Relaxation rate of a birth–death process with self-repressed production

A count n = 0, 1, 2, … rises by one at rate b(n) = 20/(n + 5) (self-repressed production) and falls by one at rate d(n) = 0.5 min(n, 6) + 4 max(n − 6, 0) (service + impatience). Bound the generator's gap Δ, with no cut-off on n.

Bounds are rounded outwards (lower ones down, upper ones up), and the constant B in Hardy's inequality is rounded up. Percentages come from the printed bounds.

For any observable f, the differences f(n+1) − f(n) decay under a tridiagonal matrix whose row n is −d(n), a(n) = b(n) + d(n+1), −b(n+1). Constants drop out, so its lowest level is Δ. A positive trial vector with successive ratios v(n) gives Chen's Barta-type bound Δ ≥ inf κ(n), κ = a(n) − d(n)/v(n−1) − b(n+1)v(n).
With v = 1, κ = (4n² + 44n + 140)/[(n + 5)(n + 6)] for n ≥ 6, and runs 7/6, 41/42, 6/7, 7/9, 13/18, 15/22, 137/33, 161/39, …. Its least value is at n = 5, so Δ ≥ 15/22.

From π(n+1)/π(n) = b(n)/d(n+1), the equilibrium π runs 0.0039, 0.031, 0.10, 0.20, 0.25, 0.22, 0.15, 0.038, 0.0058, …, with median 4. Hardy's inequality gives Δ ≥ 1/(4B), where B is the largest product of a tail's probability and the resistance Σ1/(πb) between it and the median. From the unrounded π, the largest on each side are 0.1396 × 5.364 for n ≤ 2 and 0.1920 × 4.073 for n ≥ 6. So Δ ≥ 1/(4 × 0.783) ≥ 0.319.

To force κ ≥ x, take p(n) = b(n+1)v(n) from the pivots p(n) = a(n) − x − b(n)d(n)/p(n−1):
n | b | d | a | p at x = 0.95, rounded down | at 0.96, up
0 | 4 | 0 | 4.5 | 3.55 | 3.54
1 | 10/3 | 0.5 | 13/3 | 2.91 | 2.91
2 | 20/7 | 1 | 61/14 | 2.42 | 2.42
3 | 2.5 | 1.5 | 4.5 | 2 | 2
4 | 20/9 | 2 | 85/18 | 1.55 | 1.54
5 | 2 | 2.5 | 5 | 0.824 | 0.794
6 | 20/11 | 3 | 97/11 | 1.24 | 0.989
7 | 5/3 | 7 | 38/3 | 2.3 | −0.0897
8 | 20/13 | 11 | 215/13 | – | –
As p(7) ≥ b(8), continue with v = 1. Then κ(8 + j) − 0.95 ≥ (61j² + 1647j + 11502)/[20(j + 13)(j + 14)] ≥ 0, so Δ ≥ 0.95. The pivot −0.0897 shows that a finite block has a level at or below 0.96, so Δ ≤ 0.96.

The same two tests, with x optimized:
pivots kept | tail v | Δ ≥ | Δ ≤ | width over the best upper bound | seconds
1 | 21/20 | 0.709 | 4.51 | 399% | 0.1
3 | 21/20 | 0.709 | 2.25 | 162% | 0.1
4 | 21/20 | 0.709 | 1.67 | 101% | 0.1
6 | 1 | 0.760 | 1.038 | 29% | 0.1
7 | 1 | 0.9439 | 0.969 | 2.6% | 0.1
9 | 1 | 0.953684 | 0.95387 | 0.020% | 0.1
10 | 1 | 0.953718 | 0.953730 | 0.0013% | 0.1

So 0.953718 ≤ Δ ≤ 0.953730, a width of 0.0013% of the upper bound. Hardy reaches 33% of that bound, and v = 1 reaches 71%. The test function n has ⟨b⟩/Var n ≈ 2.25/2.21, about 1.07 times that bound (uncertified).